Weighted Anderson clusters for the spin-½ Heisenberg double comb

Each cell n ∈ ℤ has spins aₙ, bₙ and cₙ of length ½ (ħ = 1), and

H = Σₙ [bₙ·bₙ₊₁ + 0.5 (aₙ·bₙ + bₙ·cₙ)].

Bound the ground-state energy per cell, e, by sharing each coupling among its copies in a finite cluster, equally and then optimally.

Gaps and percentage ranges come from the printed, rounded bounds, and the ranges are rounded outwards (lower ends down, upper ends up).

If the translates of K add up to H, then e is at least K's lowest level. All bounds are verified and rounded outwards. On the consecutive sites b₁, c₁, a₂, b₂ (written b₁…b₂), equal shares give

K = b₁·b₂ + (1/2) (a₂·b₂ + b₁·c₁).

For total spin 0, with b₁ + c₁ of length 0 or 1, the matrix is [[−3/4, √3/4], [√3/4, −1/4]]. The sectors of K begin at −1 for total spin 0 (2 multiplets), −0.809 for 1 (3) and 0.5 for 2 (1). So e ≥ −1.

On a₁…b₂, equal shares give

K = b₁·b₂ + (1/4) (a₁·b₁ + a₂·b₂) + (1/2) b₁·c₁.

The sectors of K begin at −0.9125 for total spin ½ (5 multiplets), −0.816 for 3/2 (4) and 0.5 for 5/2 (1). So e ≥ −0.913.

The lowest multiplet has ⟨a₁·b₁⟩ = −0.19 and ⟨a₂·b₂⟩ = −0.39. To first order, moving part of a positive coupling to a copy with a higher mean raises the level. Optimizing and rounding gives

K = b₁·b₂ + 0.5 a₁·b₁ + 0.5 b₁·c₁.

For total spin 3/2, with a₁ + b₁, a₁ + b₁ + c₁ and a₁ + b₁ + c₁ + a₂ of lengths (0, ½, 1), (1, ½, 1), (1, 3/2, 1) or (1, 3/2, 2), the matrix is [[−3/8, 5√3/24, √6/24, √10/8], [5√3/24, 1/24, −√2/24, −√30/24], [√6/24, −√2/24, 11/24, −√15/24], [√10/8, −√30/24, −√15/24, −1/8]]. The sectors of K begin at −(3 + √17)/8 ≈ −0.8904 for total spin ½, −(3 + √17)/8 ≈ −0.8904 for 3/2 and 0.5 for 5/2. So e ≥ −0.891. These shares leave a₂ out altogether.

Matrix-product states of bond dimension χ give e ≤ −0.691 (χ = 2), −0.700 (χ = 4), −0.705 (χ = 8) and −0.707 (χ = 16 to 48). For 14 of the 28 clusters tried, picked by their results, the table has the lower bound with equal shares, that level's total spin, and the bound with optimized shares. A gap is the distance to −0.707 as a fraction of |e| ≈ 0.707.

cluster | spins | states | equal shares | total spin | gap | optimized | gap | time
b₁…b₂ | 4 | 16 | −1 | 0 | 41% | −1 | 41% | 0.01 s
a₁…b₂ | 5 | 32 | −0.913 | ½ | 29% | −0.891 | 26% | 0.03 s
a₁…c₂ | 6 | 64 | −0.891 | 0 | 26% | −0.891 | 26% | 0.01 s
b₁…b₃ | 7 | 128 | −0.828 | ½ | 17% | −0.75 | 6.1% | 0.06 s
a₁…b₃ | 8 | 256 | −0.801 | 0 | 13% | −0.75 | 6.1% | 0.1 s
a₁…c₃ | 9 | 512 | −0.777 | ½ | 9.9% | −0.749 | 5.9% | 0.06 s
b₁…b₄ | 10 | 1024 | −0.793 | 0 | 12% | −0.744 | 5.2% | 0.3 s
a₁…b₄ | 11 | 2048 | −0.769 | ½ | 8.8% | −0.737 | 4.2% | 0.7 s
b₁…c₄ | 11 | 2048 | −0.769 | ½ | 8.8% | −0.737 | 4.2% | 0.8 s
c₁…a₅ | 11 | 2048 | −0.777 | degenerate | 9.9% | −0.749 | 5.9% | 0.6 s
a₁…c₄ | 12 | 4096 | −0.758 | 0 | 7.2% | −0.736 | 4.1% | 2 s
b₁…b₅ | 13 | 8192 | −0.769 | ½ | 8.8% | −0.726 | 2.7% | 2 s
a₁…b₅ | 14 | 16384 | −0.756 | 0 | 6.9% | −0.726 | 2.7% | 5 s
b₁…c₅ | 14 | 16384 | −0.756 | 0 | 6.9% | −0.726 | 2.7% | 7 s

So −0.726 ≤ e ≤ −0.707. The lower bound comes from the row b₁…c₅, whose shares are listed below. Optimized, b₁…b₃ already beats the −0.756 of 14 spins with equal shares. The cluster c₁…a₅, which cuts b₁·b₂, b₁·c₁ on the left and b₄·b₅, a₅·b₅ on the right, leaves an optimized gap of 0.042, which is 1.4 times the 0.030 of a₁…b₄, which cuts b₀·b₁ on the left and b₄·b₅, b₄·c₄ on the right. On a₁…b₄ optimizing gains 0.032. With the rest kept equal, reweighting bₙ·bₙ₊₁ alone recovers 12% of the unrounded gain; aₙ·bₙ and bₙ·cₙ alone, 55% (separate gains need not add up).

On b₁…c₅, the rounded shares below, listed from left to right, prove e ≥ −0.726. At the optimum, some state of the lowest level gives all copies of a term one mean. The means are uncertified.

term | copies' means at equal shares | new shares | common mean at the optimum | trial state
bₙ·bₙ₊₁ | −0.43, −0.32, −0.33, −0.39 | 0.13, 0.35, 0.36, 0.16 | −0.355 | −0.330
aₙ·bₙ | −0.36, −0.40, −0.38, −0.45 | 0.14, 0.2, 0.15, 0.01 | −0.371 | −0.378
bₙ·cₙ | −0.51, −0.31, −0.35, −0.33, −0.38 | 0, 0.14, 0.2, 0.15, 0.01 | −0.370 | −0.378

The classical energy is −0.5, so fluctuations deepen it by 41.4 to 45.2%. Linear spin-wave theory gives −0.6958, above [−0.726, −0.707].

With coupling J on aₙ·bₙ and bₙ·cₙ, the cluster a₁…b₂ has these rounded best shares. The upper bounds use χ ≤ 16.

J | equal-share bound | shares of aₙ·bₙ | e ≥ | e ≤
0.25 | −0.789 | 0.25, 0 | −0.785 | −0.540
0.75 | −1.108 | 0.75, 0 | −1.054 | −0.911
1 | −1.346 | 1, 0 | −1.25 | −1.134
1.5 | −1.878 | 1.5, 0 | −1.69301 | −1.605